Spin conditions in density-matrix bounds: ZnSi, (4e, 6o)

The bond length is set to 2.39 Å. H is the Coulomb Hamiltonian of 4 electrons in the 6 natural orbitals of a CASSCF/cc-pVDZ solution, averaged equally over ³A₂ and ¹A₂, with 20 inner orbitals (11 a₁, 1 a₂, 4 b₁, 4 b₂) kept full. This finite model is defined by its integrals in double precision, and its lower bounds say nothing about the continuum.

Orbitals (C2v labels; main atomic weights):
1 (a₁): mixed σ; Zn 4s 50%, Si 3p 30%
2 (b₁), 3 (b₂): Si 3pπ
4 (a₁): σ*; Si 3p 57%, Zn 4s 27%
5 (b₁), 6 (b₂): Zn 4pπ

The determinant Φ with occupations |211000⟩ and unpaired spins up lies at −2066.6888 hartree. E is H's lowest triplet eigenvalue, in millihartree (mEh) from there, and −E will be called the correlation energy. How much does each way of imposing the spin tighten the lower bound, and can the bounds order the triplet and the singlet of this H?

Energy bounds are rounded outwards (lower ones down, upper ones up). The gaps and percentages that follow come from the printed numbers.

⟨H⟩ is linear in the one- and two-electron density matrices (the moments), so its minimum under conditions that every state obeys is a lower bound, here certified in interval arithmetic. The minimizing moments are called the optimum. With annihilators a, occupations n = a†a and their total N, ⟨B†B⟩ ≥ 0 for any linear combination B of monomials aa (D), a†a† (Q) or a†a (G). For aaa (T1) or a†aa (T2), the three-electron terms cancel in ⟨B†B + BB†⟩ ≥ 0. T2′ is ⟨B†B + CC†⟩ ≥ 0, where C is of type a†aa and B adds single annihilators to it.

Full CI (28 ³A₂ functions) gives a state Ψ with the leading weights |211000⟩ 0.909, |011200⟩ 0.043, |111100⟩ 0.012, |101110⟩ 0.011, |110101⟩ 0.011, |011020⟩ 0.0049 and occupations 1.858, 0.985, 0.985, 0.122, 0.024, 0.024. Ψ proves E ≤ −42.279 and is numerically exact, so a lower bound's gap to that is its own slack. The lowest singlet (¹A₂, led by |211000⟩ 0.914, |011200⟩ 0.041) is at most −10.699 and the lowest quintet (⁵A₂, led by |111100⟩ 0.993, |100111⟩ 0.0053) is at most 26.4.

With only ⟨X(N − 4)⟩ = 0, for X = 1 or a†a, every spin is admitted. ⟨X(S_z − 1)⟩ = 0 admits every S ≥ 1. ⟨S²⟩ = 2 on spin-averaged moments admits mixtures, such as 2/3 singlet and 1/3 quintet (2/3×0 + 1/3×6 = 2). Those trial states give 2/3×(−10.699) + 1/3×26.4 ≈ 1.7, which is above E, so this mixture does no harm. One can also fix ⟨S²⟩ together with any S_z of the triplet. In the top component, S_z = 1, which is Ψ's and has 3 ↑ and 1 ↓ electrons, ⟨S₋S₊⟩ = 2 − 1×2 = 0, so ⟨XS₊⟩ = 0 as well.

Lower bounds on E, with gaps over the correlation energy:
imposed | moments | DQG | DQG+T1 | DQG+T1+T2′ | seconds | ⟨S²⟩ at DQG
no spin | 120 | −50.21 (19%) | −47.84 (13%) | −43.283 (2.4%) | 0.03/0.05/0.2 | 1.97
S², averaged | 120 | −50.17 (19%) | −47.42 (12%) | −43.160 (2.1%) | 0.03/0.05/0.2 | 2.00
S_z = 1 alone | 276 | −43.654 (3.3%) | −43.229 (2.2%) | −42.325 (0.11%) | 0.07/0.1/0.7 | 2.02
S², S_z = 0 | 276 | −49.11 (16%) | −46.84 (11%) | −42.975 (1.6%) | 0.07/0.1/0.6 | 2.00
S², S_z = 1, S₊ | 276 | −43.469 (2.8%) | −43.182 (2.1%) | −42.316 (0.088%) | 0.07/0.1/0.7 | 2.00

The top component closes 85% of the averaged DQG gap.

With S_z = 1 alone, the DQG optimum breaks ⟨XS₊⟩ = 0 for X = a†₄↓a₄↑.
term of XS₊ | Ψ | that optimum
a†₁↑a†₄↓a₄↑a₁↓ | −0.006 | −0.005
a†₂↑a†₄↓a₄↑a₂↓ | −0.004 | −0.002
a†₃↑a†₄↓a₄↑a₃↓ | −0.004 | −0.002
n₄↓ − n₄↑n₄↓ | 0.019 | 0.022
a†₄↓a†₅↑a₅↓a₄↑ | −0.003 | −0.003
a†₄↓a†₆↑a₆↓a₄↑ | −0.003 | −0.003
sum | −0.001 (0 before rounding) | 0.007

Even in the top component, the DQG optimum violates T1, for example on orbitals 1 [mixed σ], 4 [σ*] and 5, 6 [Zn 4pπ]. Take B₁ = a₅↓a₅↑a₄↑, B₂ = a₆↓a₆↑a₄↑ and B₃ = a₄↑a₁↓a₁↑ (braces are anticommutators).
rounded mean of | Ψ | DQG
{B₁†, B₁} = n₄↑n₅↑n₅↓ + (1−n₄↑)(1−n₅↑)(1−n₅↓) = 1 − n₄↑ − n₅↑ − n₅↓ + n₄↑n₅↑ + n₄↑n₅↓ + n₅↑n₅↓ | 0.9258 | 0.9221
{B₂†, B₂} = n₄↑n₆↑n₆↓ + (1−n₄↑)(1−n₆↑)(1−n₆↓) | 0.9258 | 0.9221
{B₃†, B₃} = n₁↑n₁↓n₄↑ + (1−n₁↑)(1−n₁↓)(1−n₄↑) | 0.0099 | 0.0081
{B₁†, B₂} = [n₄↑ + (1−n₄↑)]a†₅↑a†₅↓a₆↓a₆↑ = a†₅↑a†₅↓a₆↓a₆↑ | 0.0049 | 0.0050
{B₁†, B₃} = [n₄↑ + (1−n₄↑)]a†₅↑a†₅↓a₁↓a₁↑ = a†₅↑a†₅↓a₁↓a₁↑ | −0.0667 | −0.0673
{B₂†, B₃} = [n₄↑ + (1−n₄↑)]a†₆↑a†₆↓a₁↓a₁↑ = a†₆↑a†₆↓a₁↓a₁↑ | −0.0667 | −0.0673
For B = B₁ + B₂ + 11B₃, the last column gives ⟨B†B + BB†⟩ = 0.9221 + 0.9221 + 121×0.0081 + 2×0.0050 − 22×0.0673 − 22×0.0673 = −0.1269, against 0.1245 in Ψ. Alone, this 3×3 block gives E ≥ −43.442, closing 2.3% of the gap.

There too, the DQG optimum violates T2, for example on orbitals 1 [mixed σ], 2 [Si 3pπ], 4 [σ*] and 5 [Zn 4pπ]. Take B₁ = a†₁↓a₅↑a₄↑ and B₂ = a†₅↓a₅↑a₂↑.
rounded mean of | Ψ | DQG
{B₁†, B₁} = (1−n₁↓)n₄↑n₅↑ + n₁↓(1−n₄↑)(1−n₅↑) = n₁↓ − n₁↓n₄↑ − n₁↓n₅↑ + n₄↑n₅↑ | 0.9101 | 0.9075
{B₂†, B₂} = n₂↑n₅↑(1−n₅↓) + (1−n₂↑)(1−n₅↑)n₅↓ | 0.0011 | −0.0001
{B₁†, B₂} = [n₅↑ + (1−n₅↑)]a†₄↑a†₅↓a₂↑a₁↓ = a†₄↑a†₅↓a₂↑a₁↓ | −0.0310 | −0.0303
The last column's −0.0001 for B₂ is already impossible, and the cross term makes it worse. For B = B₁ + 19B₂, ⟨B†B + BB†⟩ = 0.9075 − 361×0.0001 − 38×0.0303 = −0.2800, against 0.1292 in Ψ. Alone, this 2×2 block gives E ≥ −43.446, closing 1.9% of the gap.

With averaged moments, the DQG optimum violates T1, for example on orbitals 1 [mixed σ], 4 [σ*] and 5 [Zn 4pπ]. Take B₁ = a₅↓a₅↑a₁↑ and B₂ = a₄↓a₄↑a₁↑.
rounded mean of | averaged Ψ | DQG
{B₁†, B₁} = n₁↑n₅↑n₅↓ + (1−n₁↑)(1−n₅↑)(1−n₅↓) = 1 − n₁↑ − n₅↑ − n₅↓ + n₁↑n₅↑ + n₁↑n₅↓ + n₅↑n₅↓ | 0.059 | 0.064
{B₂†, B₂} = n₁↑n₄↑n₄↓ + (1−n₁↑)(1−n₄↑)(1−n₄↓) | 0.010 | 0.001
{B₁†, B₂} = [n₁↑ + (1−n₁↑)]a†₅↑a†₅↓a₄↓a₄↑ = a†₅↑a†₅↓a₄↓a₄↑ | 0.014 | 0.023
In the last column the cross term's size exceeds the Cauchy–Schwarz limit √(0.064×0.001) = 0.008. For B = B₁ − 2B₂, ⟨B†B + BB†⟩ = 0.064 + 4×0.001 − 4×0.023 = −0.024, against 0.043 in the averaged Ψ.

The singlet is bounded with averaged moments and ⟨S²⟩ = 0. With the top component's bounds and the two trial energies, that encloses its height above the triplet.
conditions | singlet ≥ | at least | at most
DQG | −17.12 | −17.12 − (−42.279) = 25.159 | −10.699 − (−43.469) = 32.770
DQG+T1 | −16.07 | −16.07 − (−42.279) = 26.209 | −10.699 − (−43.182) = 32.483
DQG+T1+T2′ | −11.598 | −11.598 − (−42.279) = 30.681 | −10.699 − (−42.316) = 31.617
DQG proves that the triplet is the lower of the two in these orbitals, and the last rung pins the splitting to a width of 0.936, or 3.0% of the trial energies' difference.